Magnetization steps of spins 3/2 on an open chain of 12

All 12 sites have spin s = 3/2. H = Σ J Sᵢ·Sⱼ over 11 bonds:
J = 1 on 1–2, 2–3, 3–4, 4–5, 5–6, 6–7, 7–8, 8–9, 9–10, 10–11, 11–12
Bound the lowest energy E(S) of each total spin. With M the total Sᶻ, which M are provably the ground state's in H − hM?

Bounds on E(S) are rounded outwards (lower ones down, upper ones up), and the largest ε is rounded up. Gaps, steps and percentages come from the printed numbers.

The polarized state has E(18) = 11×2.25 = 24.75. A magnon Σ uᵢS⁻ᵢ lowers this by ε if εuᵢ = Σⱼ J sⱼ(uᵢ − uⱼ). Here Σⱼ J sⱼ is 1.5 on {1,12} and 3 on {2…11}, which leads to ε(ε − 3/2)(ε − 3)(ε − 9/2)(ε² − 6ε + 9/4)(ε² − 6ε + 9/2)(ε⁴ − 12ε³ + 45ε² − 54ε + 81/16) = 0. The largest ε is the top root of ε⁴ − 12ε³ + 45ε² − 54ε + 81/16, just under 5.8978. With each spin split into 2s spins 1/2, magnons are bosons whose hard cores and SᶻSᶻ repulsion (J > 0) only raise the energy, so E(18 − k) ≥ 24.75 − 5.8978k, and ε is the saturation field.

For S = 2, split H − (1/6)M into solvable pieces, whose minima add up to a lower bound. S(A) sums the spins on the sites A, and a ⊗ b → c gives the sizes of two spins and of their sum. M′ is a piece's own M:
  (1/6) S₁·S₂ − (1/6)M′ is least at 3/2 ⊗ 3/2 → 0: (1/6)×(−15/4) − (1/6)×0 = −5/8; likewise S₁₁·S₁₂
  (1/6) S₃·S₄ − (1/6)M′ is least at 3/2 ⊗ 3/2 → 0: (1/6)×(−15/4) − (1/6)×0 = −5/8; likewise S₉·S₁₀
  (1/6) S₅·S₆ − (1/6)M′ is least at 3/2 ⊗ 3/2 → 0: (1/6)×(−15/4) − (1/6)×0 = −5/8; likewise S₇·S₈
  (5/6) S₂·S(1,3) is least at 3/2 ⊗ 3 → 3/2: (5/6)×(−6) = −5; likewise S₁₁·S(10,12)
  (1/6) S₃·S(2,4) is least at 3/2 ⊗ 3 → 3/2: (1/6)×(−6) = −1; likewise S₁₀·S(9,11)
  (2/3) S₄·S(3,5) is least at 3/2 ⊗ 3 → 3/2: (2/3)×(−6) = −4; likewise S₉·S(8,10)
  (1/3) S₅·S(4,6) is least at 3/2 ⊗ 3 → 3/2: (1/3)×(−6) = −2; likewise S₈·S(7,9)
  (1/2) S₆·S(5,7) is least at 3/2 ⊗ 3 → 3/2: (1/2)×(−6) = −3; likewise S₇·S(6,8)
Bonds in several pieces get their full J: 5/6 + 1/6 = 1 on 1–2, 2–3; 2/3 + 2×1/6 = 1 on 3–4; 2/3 + 1/3 = 1 on 4–5; 1/2 + 1/3 + 1/6 = 1 on 5–6; 2×1/2 = 1 on 6–7 (and bonds equivalent by symmetry). The pieces' fields total 1/6 on every site. The sum is −2×5/8 − 2×5/8 − 2×5/8 − 2×5 − 2×1 − 2×4 − 2×2 − 2×3 = −135/4, so at M = S, E(S) ≥ −135/4 + (1/6)S.

A moment bound minimizes ⟨H⟩ requiring only ⟨O†O⟩ ≥ 0 for spin polynomials O of a given degree (at degree 3, scalars and vectors on connected sites), and that S² acts as S(S+1) in the moments used. From degree 2 it also uses two facts about a sector's lowest state: ⟨[H, Sᵢ·Sⱼ×Sₖ]⟩ = 0, and ⟨[O, [H, O]]⟩ ≥ 0 for O = Σ c Sᵢ·Sⱼ. At S = 2 the sizes are 36 (<0.1 s), 1167 (3 s) and 1803 (6 s) moments. Certified bounds on E(S), with the pieces retuned for each S:
S | multiplets | magnons ≥ | pieces ≥ | degree 1 ≥ | degree 2 ≥ | degree 3 ≥ | trial ≤
17 | 11 | 18.852 | 18.750 | 4.014 | 18.590 | 18.845 | 18.853
16 | 66 | 12.954 | 12.750 | −1.263 | 12.827 | 13.146 | 13.212
15 | 286 | 7.056 | 6.750 | −6.202 | 7.435 | 7.785 | 7.900
14 | 989 | 1.158 | 0.750 | −10.807 | 2.401 | 2.778 | 2.929
13 | 2871 | −4.739 | −5.250 | −15.082 | −2.284 | −1.886 | −1.708
12 | 7216 | −10.637 | −9.750 | −19.029 | −6.624 | −6.215 | −6.018
11 | 16,016 | −16.535 | −14.250 | −22.652 | −10.624 | −10.213 | −10.001
10 | 31,812 | −22.433 | −18.250 | −25.953 | −14.289 | −13.883 | −13.661
9 | 57,068 | −28.331 | −22.250 | −28.932 | −17.621 | −17.228 | −16.997
8 | 93,016 | −34.228 | −26.250 | −31.592 | −20.622 | −20.248 | −20.011
7 | 138,216 | −40.126 | −29.000 | −33.930 | −23.292 | −22.945 | −22.706
6 | 187,396 | −46.024 | −31.250 | −35.946 | −25.628 | −25.314 | −25.078
5 | 231,308 | −51.922 | −32.917 | −37.636 | −27.624 | −27.351 | −27.123
4 | 258,192 | −57.820 | −33.084 | −38.992 | −29.267 | −29.042 | −28.830
3 | 256,816 | −63.717 | −33.250 | −40.006 | −30.529 | −30.356 | −30.177
2 | 220,286 | −69.615 | −33.417 | −40.685 | −31.345 | −31.221 | −31.112
1 | 149,226 | −75.513 | −33.584 | −41.077 | −31.681 | −31.581 | −31.521
0 | 52,844 | −81.411 | −33.750 | −41.251 | −31.778 | −31.680 | −31.645

Relative to the spectrum's width, about 24.75 + 31.645 = 56.395, the worst gaps to the trial energies are 88% for magnons (at S = 0), 11% for pieces (at S = 7), 26% for degree 1 (at S = 17), 1.1% for degree 2 (at S = 10) and 0.42% for degree 3 (at S = 7).

M = S is lowest wherever its trial energy − hS is below the lower bound − hS′ of every other spin S′. That proves these steps below saturation:
  M = 0 between h = 0 and −31.581 + 31.645 = 0.064
  M = 1 between h = −31.521 + 31.68 = 0.159 and −31.221 + 31.521 = 0.3
  M = 2 between h = −31.112 + 31.581 = 0.469 and −30.356 + 31.112 = 0.756
  M = 3 between h = −30.177 + 31.221 = 1.044 and −29.042 + 30.177 = 1.135
  M = 14 between h = 2.929 + 1.886 = 4.815 and 7.785 − 2.929 = 4.856
  M = 15 between h = 7.9 − 2.778 = 5.122 and 13.146 − 7.9 = 5.246
  M = 16 between h = 13.212 − 7.785 = 5.427 and 18.852 − 13.212 = 5.64
  M = 17 between h = 18.853 − 13.146 = 5.707 and 24.75 − 18.853 = 5.897
The widest of these, at 1/9 of the full M, spans 4.9% of the saturation field. The table leaves M = 4, 5, 6, 7, 8, 9, 10, 11, 12 and 13 undecided. The graph is bipartite, so Lieb–Mattis gives S = 0 at h = 0 without any numerics.